Testing the harmonic approximation for a particle on the 3-sphere

(a) A particle on the unit 3-sphere has H = −∇² + V with V = cos θ − 10 cos²θ + 10 cos³θ (ħ²/2m = 1), where θ is the angle from a pole. E₀ is its lowest energy. Let C be the estimate of E₀ from the harmonic approximation at the minimum of V. Prove or refute the claim E₀ ≥ C.
(b) As in (a), with V = 2 cos θ − 10 cos²θ + 10 cos³θ.
(c) As in (a), with V = 10 cos θ − 10 cos²θ + 10 cos³θ.

Bounds are rounded outwards (lower ones down, upper ones up), and in the proof C is rounded towards E₀. Gaps and percentages come from the rounded numbers as printed.

(a) The ground state has no node, so work among functions of θ alone. Here ∇²ψ = ψ″ + 2ψ′ cot θ, with weight sin²θ. With c = cos θ ∈ [−1, 1], V = 10c³ − 10c² + c.

V is least at θ = π, where V ≈ −21 + (51/2)(π − θ)², a 3-dimensional oscillator. So C = −21 + 3√(51/2) = 3√102/2 − 21 > −5.86.

Take ψ = 1 − 7c + 9c², so that ψ′ = (7 − 18c) sin θ. Averaging over the normalized measure, ⟨cⁿ⁺²⟩/⟨cⁿ⟩ = (n + 1)/(n + 4) and odd moments vanish, so ⟨c²⟩ = 1/4, ⟨c⁴⟩ = 1/8 and ⟨c⁶⟩ = 5/64. Then
  norm = ⟨81c⁴ − 126c³ + 67c² − 14c + 1⟩ = 81/8 + 67/4 + 1 = 223/8
  kinetic = ⟨−324c⁴ + 252c³ + 275c² − 252c + 49⟩ = −81/2 + 275/4 + 49 = 309/4
  potential = ⟨810c⁷ − 2070c⁶ + 2011c⁵ − 936c⁴ + 217c³ − 24c² + c⟩ = −5175/32 − 117 − 6 = −9111/32
and E₀ ≤ (309/4 − 9111/32)/(223/8) = −6639/892 < −7.44. That is less than C, so the claim is false.

A valid lower bound. For real W(θ), integrating ‖ψ′ + Wψ‖² by parts gives H = A†A + U, with A = d/dθ + W and U = V + div W − W², where div W = W′ + 2W cot θ. As A†A ≥ 0, E₀ ≥ inf U, and a number lies under U if the difference can be written with no negative term. With W = ac sin θ, U = a²c⁴ + 10c³ + (−a² + 4a − 10)c² + c − a, and inf U is largest near a = 4.13. For W = 4c sin θ,
  div W = 16c² − 4 and W² = 16c² − 16c⁴
  U = 16c⁴ + 10c³ − 10c² + c − 4
  U + 10 = 16c⁴ + 10c³ − 10c² + c + 6 = 16(c² + 5c/16 − 9/20)² + (227/80)(c + 220/227)² + 538/5675 ≥ 0
so E₀ ≥ −10.

So −10.00 ≤ E₀ ≤ −7.44, a gap of 21% of the zero-point energy (12.1). Numerically (uncertified) E₀ ≈ −8.854. On the same scale the lower bound misses it by 9.5%, and the upper by 12%. C ≈ −5.851 lies above the numerical E₀ by 25% of that scale.

(b) With c = cos θ ∈ [−1, 1], V = 10c³ − 10c² + 2c.

V is least at θ = π, where V ≈ −22 + 26(π − θ)², a 3-dimensional oscillator. So C = −22 + 3√26 > −6.71.

Take ψ = 1 − 8c + 10c², so that ψ′ = (8 − 20c) sin θ. Averaging over the normalized measure, ⟨cⁿ⁺²⟩/⟨cⁿ⟩ = (n + 1)/(n + 4) and odd moments vanish, so ⟨c²⟩ = 1/4, ⟨c⁴⟩ = 1/8 and ⟨c⁶⟩ = 5/64. Then
  norm = ⟨100c⁴ − 160c³ + 84c² − 16c + 1⟩ = 25/2 + 21 + 1 = 69/2
  kinetic = ⟨−400c⁴ + 320c³ + 336c² − 320c + 64⟩ = −50 + 84 + 64 = 98
  potential = ⟨1000c⁷ − 2600c⁶ + 2640c⁵ − 1320c⁴ + 338c³ − 42c² + 2c⟩ = −1625/8 − 165 − 21/2 = −3029/8
and E₀ ≤ (98 − 3029/8)/(69/2) = −2245/276 < −8.13. That is less than C, so the claim is false.

A valid lower bound. With W = ac sin θ, U = a²c⁴ + 10c³ + (−a² + 4a − 10)c² + 2c − a, and inf U is largest near a = 4.20. For W = 4c sin θ,
  div W = 16c² − 4 and W² = 16c² − 16c⁴
  U = 16c⁴ + 10c³ − 10c² + 2c − 4
  U + 43/4 = 16c⁴ + 10c³ − 10c² + 2c + 27/4 = (c + 7/8)²[16(c − 9/16)² + 233/96] + (169/96)(c + 79/104)² ≥ 0
so E₀ ≥ −43/4 = −10.75.

So −10.75 ≤ E₀ ≤ −8.13, a gap of 21% of the zero-point energy (12.3). Numerically (uncertified) E₀ ≈ −9.657. On the same scale the lower bound misses it by 8.9%, and the upper by 12%. C ≈ −6.703 lies above the numerical E₀ by 24% of that scale.

(c) With c = cos θ ∈ [−1, 1], V = 10c³ − 10c² + 10c.

V is least at θ = π, where V ≈ −30 + 30(π − θ)², a 3-dimensional oscillator. So C = −30 + 3√30 > −13.57.

Take ψ = 1 − 11c + 14c², so that ψ′ = (11 − 28c) sin θ. Averaging over the normalized measure, ⟨cⁿ⁺²⟩/⟨cⁿ⟩ = (n + 1)/(n + 4) and odd moments vanish, so ⟨c²⟩ = 1/4, ⟨c⁴⟩ = 1/8 and ⟨c⁶⟩ = 5/64. Then
  norm = ⟨196c⁴ − 308c³ + 149c² − 22c + 1⟩ = 49/2 + 149/4 + 1 = 251/4
  kinetic = ⟨−784c⁴ + 616c³ + 663c² − 616c + 121⟩ = −98 + 663/4 + 121 = 755/4
  potential = ⟨1960c⁷ − 5040c⁶ + 6530c⁵ − 4790c⁴ + 1720c³ − 230c² + 10c⟩ = −1575/4 − 2395/4 − 115/2 = −1050
and E₀ ≤ (755/4 − 1050)/(251/4) = −3445/251 < −13.72. That is less than C, so the claim is false.

A valid lower bound. With W = ac sin θ, U = a²c⁴ + 10c³ + (−a² + 4a − 10)c² + 10c − a, and inf U is largest near a = 4.70. For W = 5c sin θ,
  div W = 20c² − 5 and W² = 25c² − 25c⁴
  U = 25c⁴ + 10c³ − 15c² + 10c − 5
  U + 35/2 = 25c⁴ + 10c³ − 15c² + 10c + 25/2 = 25(c² + c/5 − 1/2)² + 9(c + 5/6)² ≥ 0
so E₀ ≥ −35/2 = −17.5.

So −17.50 ≤ E₀ ≤ −13.72, a gap of 27% of the zero-point energy (13.8). Numerically (uncertified) E₀ ≈ −16.231. On the same scale the lower bound misses it by 9.2%, and the upper by 18%. C ≈ −13.568 lies above the numerical E₀ by 19% of that scale.